Which solvable potential comes closest to a cored logarithmic potential?

In the continuum in three dimensions, H = −∇² + V(r) (ħ = 1, mass ½), with V(r) = 10 ln(1 + r²). With n radial nodes, bound the levels (n = 0, ℓ = 0), (n = 0, ℓ = 2), (n = 1, ℓ = 1) and (n = 2, ℓ = 0) by pointwise comparison with solvable potentials. Errors, in brackets, are relative to the kinetic energy.

Bounds are rounded outwards (lower ones down, upper ones up). Errors and the gap come from the printed numbers.

Let U be V plus the centrifugal term. If U − W ≥ c everywhere, min–max puts each level above c plus W's level, and U − W ≤ c puts it below. Each c is proved in interval arithmetic, for rounded parameters. Only some of the forms tried are listed. On each side the last is the best, leaving aside any that barely improves on a simpler one. Errors are measured from the middle of the node count's interval.

For n = 0, ℓ = 0, U = 10 ln(1 + r²), and a validated node count gives 8.0140 < E < 8.0141, with a kinetic energy near 3.42.
- The Coulomb form, W = s(s − 1)/r² − b/r, has the level −b²/(2n + 2s)². With s = 1 and b = 3.31: W = −3.31/r and U − W ≥ 8.589, tightest at r ≈ 0.61. Adding −(3.31/2)² ≈ −2.73903 gives E ≥ 5.84 (64%).
- The Pöschl–Teller form, W = α²s(s − 1)/sinh²(αr) − α²b(b + 1) sech²(αr), has the level −α²(b − s − 2n)² if b > s + 2n. With α = 0.69, s = 0.99 and b = 5.82: W = −0.00471339/sinh²(0.69r) − 18.89755164 sech²(0.69r) and U − W ≥ 19.0712, tightest at r ≈ 0.37. Adding −(0.69·4.83)² ≈ −11.1069 gives E ≥ 7.964 (1.5%).
- From below, the search found no gain from moving s away from 1 in the Coulomb form.
- The oscillator form, W = s(s − 1)/r² + b²r², has the level b(4n + 2s + 1). With s = 1 and b = 2.51: W = 6.3001r² and U − W ≤ 0.921, tightest at r ≈ 0.77. Adding 2.51·3 ≈ 7.530 gives E ≤ 8.46 (13%).
- From above, the search found no gain from moving s away from 1 in the oscillator form.
The gap is 15%. This is how far the two best curves lie from U:
r | 0.19 | 0.41 | 0.71 | 1.1 | 1.5
probability inside r | 2% | 15% | 50% | 86% | 98%
Pöschl–Teller, below | 0.133 | 0.002 | 0.029 | 0.011 | 0.239
oscillator, above | 0.794 | 0.426 | 0.015 | 0.614 | 3.310

For n = 0, ℓ = 2, U = 10 ln(1 + r²) + 6/r², and a validated node count gives 16.4690 < E < 16.4691, with a kinetic energy near 6.18.
- Coulomb, with s = 3 and b = 14.7: W = 6/r² − 14.7/r and U − W ≥ 21.165, tightest at r ≈ 1.2. Adding −(14.7/6)² ≈ −6.003 gives E ≥ 15.16 (21%).
- Pöschl–Teller, with α = 0.51, s = 2.88 and b = 8.96: W = 1.40828544/sinh²(0.51r) − 23.21174016 sech²(0.51r) and U − W ≥ 26.0359, tightest at r ≈ 0.90 and 1.7. Adding −(0.51·6.08)² ≈ −9.6150 gives E ≥ 16.420 (0.79%).
- Oscillator, with s = 3 and b = 1.88: W = 6/r² + 3.5344r² and U − W ≤ 3.935, tightest at r ≈ 1.4. Adding 1.88·7 ≈ 13.160 gives E ≤ 17.10 (10%).
- The trigonometric Rosen–Morse form, W = s(s − 1)α²/sin²(αr) − bα cot(αr), has the level −b²/(2n + 2s)² + α²(n + s)² inside a wall at π/α. With α = 0.66, s = 4.06 and b = 19.6: W = 5.41172016/sin²(0.66r) − 12.936 cot(0.66r) and U − W ≤ 15.224, tightest at r ≈ 0.90 and 1.7. Adding 2.6796² − (19.6/8.12)² ≈ 1.354 gives E ≤ 16.58 (1.8%).

For n = 1, ℓ = 1, U = 10 ln(1 + r²) + 2/r², and a validated node count gives 19.076 < E < 19.077, with a kinetic energy near 6.57.
- Coulomb, with s = 2 and b = 14.6: W = 2/r² − 14.6/r and U − W ≥ 21.083, tightest at r ≈ 1.2. Adding −(14.6/6)² ≈ −5.921 gives E ≥ 15.16 (60%).
- Pöschl–Teller, with α = 0.51, s = 1.94 and b = 9.3: W = 0.47431836/sinh²(0.51r) − 24.914979 sech²(0.51r) and U − W ≥ 26.416, tightest at r ≈ 2.0. Adding −(0.51·5.36)² ≈ −7.473 gives E ≥ 18.94 (2.1%).
- Oscillator, with s = 2 and b = 1.63: W = 2/r² + 2.6569r² and U − W ≤ 5.912, tightest at r ≈ 1.7. Adding 1.63·9 ≈ 14.670 gives E ≤ 20.59 (23%).
- Trigonometric Rosen–Morse, with α = 0.72, s = 2.98 and b = 15.2: W = 3.05876736/sin²(0.72r) − 10.944 cot(0.72r) and U − W ≤ 14.924, tightest at r ≈ 0.59 and 2.0. Adding 2.8656² − (15.2/7.96)² ≈ 4.565 gives E ≤ 19.49 (6.3%).

For n = 2, ℓ = 0, U = 10 ln(1 + r²), and a validated node count gives 21.587 < E < 21.588, with a kinetic energy near 6.97.
- Pöschl–Teller, with α = 0.5, s = 0.98 and b = 9.86: W = −0.0049/sinh²(0.5r) − 26.7699 sech²(0.5r) and U − W ≥ 27.253, tightest at r ≈ 0.29 and 2.3. Adding −(0.5·4.88)² ≈ −5.954 gives E ≥ 21.29 (4.3%).
- Oscillator, with s = 1 and b = 1.45: W = 2.1025r² and U − W ≤ 7.698, tightest at r ≈ 1.9. Adding 1.45·11 ≈ 15.950 gives E ≤ 23.65 (30%).
- Trigonometric Rosen–Morse, with α = 0.72, s = 2.13 and b = 12.5: W = 1.24773696/sin²(0.72r) − 9 cot(0.72r) and U − W ≤ 16.41, tightest at r ≈ 0.41 and 2.4. Adding 2.9736² − (12.5/8.26)² ≈ 6.552 gives E ≤ 22.97 (20%).

By these comparisons, the step from (n = 0, ℓ = 2) up to (n = 1, ℓ = 1) is between 2.36 and 3.07, which proves their order.